Proving the ground-state spin of a ligand-bridged pair of ions of spin 1/2 and 3/2, with an extra electron as the hopping varies

The cluster has five orbitals and seven electrons, with model parameters in eV:
- ion A: orbital d₁ at ε = −2; U = 6
- ligand L: orbital p at ε = 0; no interaction
- ion B: orbitals d₁, d₂ and d₃ at ε = −10; U = 6, J = 1
Each atom has Σ εᵢnᵢ + U Σ nᵢ↑nᵢ↓, plus Kanamori's (U − 5J/2)nᵢnⱼ − 2J Sᵢ·Sⱼ + J(c†ᵢ↑c†ᵢ↓cⱼ↓cⱼ↑ + h.c.) for each pair of its orbitals. The hopping −t Σσ (c†ᵢσ cⱼσ + h.c.) has t = 0.8 for A(d₁)–L(p) and B(d₁)–L(p).

Let H(λ) be this Hamiltonian with every hopping multiplied by λ. E(S) is the finite model's lowest energy with seven electrons and total spin S. Which spin is lowest at each point of 1.2 ≤ λ ≤ 2.4?

Lower bounds are rounded down, intervals where the spin is proved are rounded inwards, and those that contain a crossing outwards. Percentages come from the printed intervals.

Values on a grid prove nothing in between, but each E is a minimum of functions linear in λ, and so is concave. It therefore lies above the chord through any two lower bounds, between their points, and below the straight line ⟨H(λ)⟩ of any one trial state, whose slope is that state's hopping energy per unit λ. The lower bounds below come from verified Cholesky factorizations (the numbers of multiplets are 40 for S = 1/2 and 10 for S = 3/2; 0.09 s in all), and the lines from the lowest state at each point, rounded upwards.

λ | E(1/2) ≥ | line above E(1/2) | E(3/2) ≥ | line above E(3/2)
1.2 | −19.3744 | −18.605 − 0.6411λ | −19.4173 | −18.6547 − 0.6354λ
1.6 | −19.6778 | −18.2748 − 0.8768λ | −19.6976 | −18.4828 − 0.7592λ
1.74 | −19.8064 | −18.1368 − 0.9594λ | −19.8064 | −18.4253 − 0.7936λ
1.8 | −19.8650 | −18.0746 − 0.9946λ | −19.8544 | −18.4013 − 0.8071λ
2.4 | −20.5628 | −17.3885 − 1.3225λ | −20.3724 | −18.1861 − 0.9109λ

The lines above E(1/2) from λ = 1.8 and 2.4 meet at λ ≈ 2.0924, at a height of −20.1557. The rival chord, under E(3/2), is at −20.1068 there and clears both ends too, so S = 1/2 on that whole interval. Between λ = 1.6 and 1.74, the chord under E(1/2) minus the line −18.4828 − 0.7592λ above E(3/2) goes from 0.01972 to −0.002592, which gives S = 3/2 from 1.6 up to 1.723. Between λ = 1.8 and 1.74, the chord under E(3/2) minus the line −18.0746 − 0.9946λ above E(1/2) goes from 0.01048 to −0.001196, which gives S = 1/2 from 1.8 down to 1.747. The points were chosen one at a time, each near the middle of a long stretch that was still open. Using every interval's chords and the lines from its two ends, they decide this much:

point added | proved | share of the range left open
1.2 and 2.4 | S = 3/2 on (1.2, 1.32); S = 1/2 on (2.04, 2.4) | 60%
1.6 | S = 3/2 on (1.2, 1.65); S = 1/2 on (2.01, 2.4) | 30%
1.8 | S = 3/2 on (1.2, 1.715); S = 1/2 on (1.751, 2.4) | 3.0%
1.74 | S = 3/2 on (1.2, 1.738); S = 1/2 on (1.742, 2.4) | 0.33%

The quartet and the doublet cross somewhere in 1.738 ≤ λ ≤ 1.742. At λ = 1.74 their lines' slopes are −0.7936 and −0.9594, so raising λ favours the doublet.